Bounds on the lowest ²E₁′ and ⁴A₂′ levels of H₆³⁺ (centred pentagon, R = 2 bohr)

Three electrons move in the continuum around fixed nuclei: H(2), H(3), H(4), H(5) and H(6) go round a regular pentagon, at a distance R from H(1) at its centre, where R = 2. In atomic units Ĥ = h₁ + h₂ + h₃ + 1/r₁₂ + 1/r₁₃ + 1/r₂₃, with h = −∇²/2 − 1/r_H(1) − 1/r_H(2) − 1/r_H(3) − 1/r_H(4) − 1/r_H(5) − 1/r_H(6). Energies omit the nuclear repulsion, 5·1/2 + 5·1/2.351 + 5·1/3.804 ≈ 5.941. The point group is D5h, with H(1) at (0, 0, 0) and H(2) at (2.00, 0, 0) and the others placed by symmetry. In each of the sectors ²E₁′ (transforming like x) and ⁴A₂′, the levels are E₀ ≤ E₁ ≤ …, with each multiplet counted once. Enclose E₀.

Bounds are rounded outwards (lower ones and ρ down, upper ones up). Percentage gaps come from the printed numbers.

The simplest bound unites the centres. With the hydrogen-like g_A = −∇²/2 − 6/r_A, h = (1/6)g_H(1) + (1/6)g_H(2) + (1/6)g_H(3) + (1/6)g_H(4) + (1/6)g_H(5) + (1/6)g_H(6), so dropping the repulsion and filling each g's shells gives at least −40.5 for doublets (1s² 2s) and −27 for quartets (1s 2s 2p). The states of h below −0.94 are counted by the eigenvalues above 1 of its Birman–Schwinger kernel. Expanding that in 1224 Sturmians, with a bound on the rest, shows that eigenvalue number 24 is at most 0.959, so there are only 23: 4×a₁′ + 3×e₁′ + 3×e₂′ + 3×a₂″ + e₁″ + e₂″. Gaussian orbitals |i⟩ approximate those, and e₁″ + a₁′ + e₁′ + e₂′ more allow for correlation. Bounds on their residuals prove h ≥ Σ eᵢ|i⟩⟨i| − 0.94(1 − P), where P projects on all 30. These are the main ones used below, with their radius about the centre of charge, their mean inverse distance from each kind of centre (which shows where they sit) and their e:

orbital | √⟨r²⟩ | ⟨1/r_H(1)⟩ | ⟨1/r_H(2)⟩ | e
1a₁′ | 1.43 | 1.09 | 0.52 | −2.9931
1e₁′ | 2.06 | 0.57 | 0.54 | −2.3977
2a₁′ | 2.30 | 0.84 | 0.49 | −1.9570
1e₂′ | 2.40 | 0.47 | 0.54 | −1.9135
1a₂″ | 2.1 | 0.58 | 0.41 | −1.8800
2e₁′ | 3.5 | 0.41 | 0.34 | −1.2909

Without repulsion a configuration has its bare energy, the sum of its e. Bazley's projection restores part of the repulsion: by Cauchy–Schwarz, 1/r₁₂ is at least the operator that is (Q r₁₂ Q)⁻¹ on a set Q of orbital pairs and 0 elsewhere. One use of it is to split Ĥ into pairs, as half the sum of hᵢ + hⱼ + 2/rᵢⱼ. Each term is then above −4.615 (³E₁′) as a triplet and −4.887 (¹A₁′) as a singlet. That gives (3/4)(−4.615 − 4.887) ≥ −7.127 for doublets, which have on average 3/2 pairs of each kind, and (3/2)(−4.615) ≥ −6.923 for quartets, whose three pairs are all triplets. With the three projected repulsions kept together, a state with an electron outside P is only known to lie above the other two electrons' bound plus that electron's −0.94. That is a ceiling on the bounds, at −5.386 − 0.94 = −6.326 for doublets and −4.988 − 0.94 = −5.928 for quartets. With all pairs in Q, the sectors with the lowest bounds are:

sector | lowest configuration | bare | configurations | E₀ ≥
²E₁′ | (1a₁′)² 1e₁′ | −2.9931 − 2.9931 − 2.3977 = −8.3839 | 957 | −6.937
²E₂′ | (1a₁′)² 1e₂′ | −2.9931 − 2.9931 − 1.9135 = −7.8997 | 954 | −6.582
²A₁′ | (1a₁′)² 2a₁′ | −2.9931 − 2.9931 − 1.9570 = −7.9432 | 522 | −6.527
²A₂″ | (1a₁′)² 1a₂″ | −2.9931 − 2.9931 − 1.8800 = −7.8662 | 464 | −6.444
²A₂′ | 1a₁′ (1e₁′)² | −2.9931 − 2.3977 − 2.3977 = −7.7885 | 437 | −6.398
⁴A₂′ | 1a₁′ (1e₁′)² | −2.9931 − 2.3977 − 2.3977 = −7.7885 | 224 | −6.617
⁴E₂′ | 1a₁′ 1e₁′ 1e₂′ | −2.9931 − 2.3977 − 1.9135 = −7.3043 | 416 | −6.213
⁴E₁′ | 1a₁′ 1e₁′ 2a₁′ | −2.9931 − 2.3977 − 1.9570 = −7.3478 | 418 | −6.191
⁴E₁″ | 1a₁′ 1e₁′ 1a₂″ | −2.9931 − 2.3977 − 1.8800 = −7.2708 | 395 | −6.097
⁴A₂″ | 1a₁′ 2a₁′ 1a₂″ | −2.9931 − 1.9570 − 1.8800 = −6.8301 | 197 | ceiling

The next bare energies in ²E₁′ are 1a₁′ 1e₁′ 2a₁′ at −7.3478, 1a₁′ 1e₁′ 1e₂′ at −7.3043 and (1a₁′)² 2e₁′ at −7.2771. The next bare energies in ⁴A₂′ are 1a₁′ (1e₂′)² at −6.8201, (1e₁′)² 2a₁′ at −6.7524 and 1a₁′ 1e₁′ 2e₁′ at −6.6817. With Q limited to pairs of the lowest orbitals (47 s in all), the ceiling and the first two levels' bounds are:

orbitals | ²E₁′ ceiling | E₀ ≥ | E₁ ≥ | ⁴A₂′ ceiling | E₀ ≥ | E₁ ≥
3 | −6.369 | −7.009 | −6.974 | −5.957 | −6.821 | −6.679
4 | −6.347 | −6.995 | −6.918 | −5.945 | −6.821 | −6.669
6 | −6.346 | −6.978 | −6.697 | −5.941 | −6.646 | −6.292
9 | −6.342 | −6.972 | −6.693 | −5.940 | −6.644 | −6.291
14 | −6.337 | −6.956 | −6.425 | −5.933 | −6.629 | −6.020
23 | −6.334 | −6.951 | ceiling | −5.932 | −6.626 | ceiling
26 | −6.330 | −6.947 | ceiling | −5.931 | −6.625 | ceiling
30 | −6.326 | −6.937 | ceiling | −5.928 | −6.617 | ceiling

For a normalized ψ of K symmetrized correlated Gaussians, λ = ⟨Ĥ⟩ is an upper bound and r = (Ĥ − λ)ψ is the residual. If λ < ρ ≤ E₁, then (Ĥ − E₀)(Ĥ − ρ) ≥ 0, which gives Temple's E₀ ≥ λ − ‖r‖²/(ρ − λ). Even with half its kinetic energy, h is certified to stay above −3.7. So with T the electrons' kinetic energy and any s > 0, Ĥ + c ≥ (T + s)/2 for c = 11.1 + s/2. Dividing the product by Ĥ + c discounts the residual's short wavelengths, and gives the weighted bound E₀ ≥ λ − μ(ρ + c)/(ρ − λ) for a certified μ ≥ 2⟨r|(T + s)⁻¹|r⟩. Both norms are rounded up far enough to cover the rounding of λ.

²E₁′ has ρ = −6.326, s = 2 and c = 12.1:

K | λ | ‖r‖² | μ | Temple's bound | weighted bound | seconds
1 | −6.695 | 1.51 | 0.281 | −10.79 | −11.093 | 0.4
2 | −6.784 | 1.43 | 0.186 | −9.91 | −9.129 | 0.8
4 | −6.837 | 1.17 | 0.109 | −9.13 | −8.069 | 1.7
8 | −6.871 | 0.747 | 0.0521 | −8.25 | −7.423 | 4.2
16 | −6.889 | 0.586 | 0.0245 | −7.93 | −7.141 | 14
32 | −6.897 | 0.447 | 0.0103 | −7.680 | −7.002 | 41
64 | −6.9013 | 0.216 | 0.00355 | −7.277 | −6.9370 | 150

In the last row ρ − λ = 0.5753, so the weighted bound subtracts 0.00355·5.774/0.5753 ≤ 0.0357.

⁴A₂′ has ρ = −5.928, s = 2 and c = 12.1:

K | λ | ‖r‖² | μ | Temple's bound | weighted bound | seconds
1 | −6.467 | 1.35 | 0.199 | −8.98 | −8.746 | 0.2
2 | −6.536 | 1.11 | 0.103 | −8.37 | −7.582 | 0.4
4 | −6.576 | 0.814 | 0.0450 | −7.84 | −7.005 | 1.3
8 | −6.592 | 0.586 | 0.0207 | −7.475 | −6.785 | 3.2
16 | −6.6000 | 0.398 | 0.00735 | −7.193 | −6.6676 | 12
32 | −6.6027 | 0.218 | 0.00207 | −6.926 | −6.6217 | 50
64 | −6.60344 | 0.112 | 0.000568 | −6.770 | −6.60864 | 170

In the last row ρ − λ = 0.67544, so the weighted bound subtracts 0.000568·6.172/0.67544 ≤ 0.00520.

Here are the lower bounds together. In brackets is each one's gap to the best upper bound, relative to the ionization energy (the ion's ground energy, from a separate trial function, less this level's upper bound: −5.365 + 6.901 = 1.536 for ²E₁′) and the mean electron repulsion (1.112 for ⁴A₂′).

method | ²E₁′ | ⁴A₂′
united centres | −40.5 (2187%) | −27 (1834%)
bare | −8.3839 (97%) | −7.7885 (107%)
pairs | −7.127 (15%) | −6.923 (29%)
Bazley, 30 orbitals | −6.937 (2.3%) | −6.617 (1.2%)
Temple | −7.277 (24%) | −6.770 (15%)
weighted | −6.9370 (2.3%) | −6.60864 (0.47%)
E₀ ∈ | [−6.937, −6.9013] | [−6.60864, −6.60344]

⁴A₂′ − ²E₁′ is in [0.29266, 0.33356], and the first row whose bound on ⁴A₂′ proves that order is "Bazley, 30 orbitals". Adding at least 5.940 for the centres puts ²E₁′ above −0.997, at least 0.503 above separated ground-state H + H + H + H⁺ + H⁺ + H⁺ (−1/2 − 1/2 − 1/2 = −1.5). Adding at least 5.940 for the centres puts ⁴A₂′ above −0.669, at least 0.831 above separated ground-state H + H + H + H⁺ + H⁺ + H⁺. The lowest doublet is ²E₁′, as the same methods give ²E₂′ ≥ −6.582, ²A₁′ ≥ −6.527, ²A₂″ ≥ −6.444 and at least −6.398 in every other sector. The lowest quartet is ⁴A₂′, as the same methods give ⁴E₂′ ≥ −6.213, ⁴E₁′ ≥ −6.191, ⁴E₁″ ≥ −6.097 and at least −5.928 in every other sector. The last trial functions have these means, which are not bounds (Σ runs over the electrons or their pairs, and equivalent centres are averaged):

state | kinetic energy | r₁₂ | Σ1/rᵢⱼ | Σ1/r_H(1) | Σ1/r_H(2)
²E₁′ | 1.865 | 2.75 | 1.319 | 2.286 | 1.560
⁴A₂′ | 2.153 | 3.03 | 1.112 | 1.977 | 1.578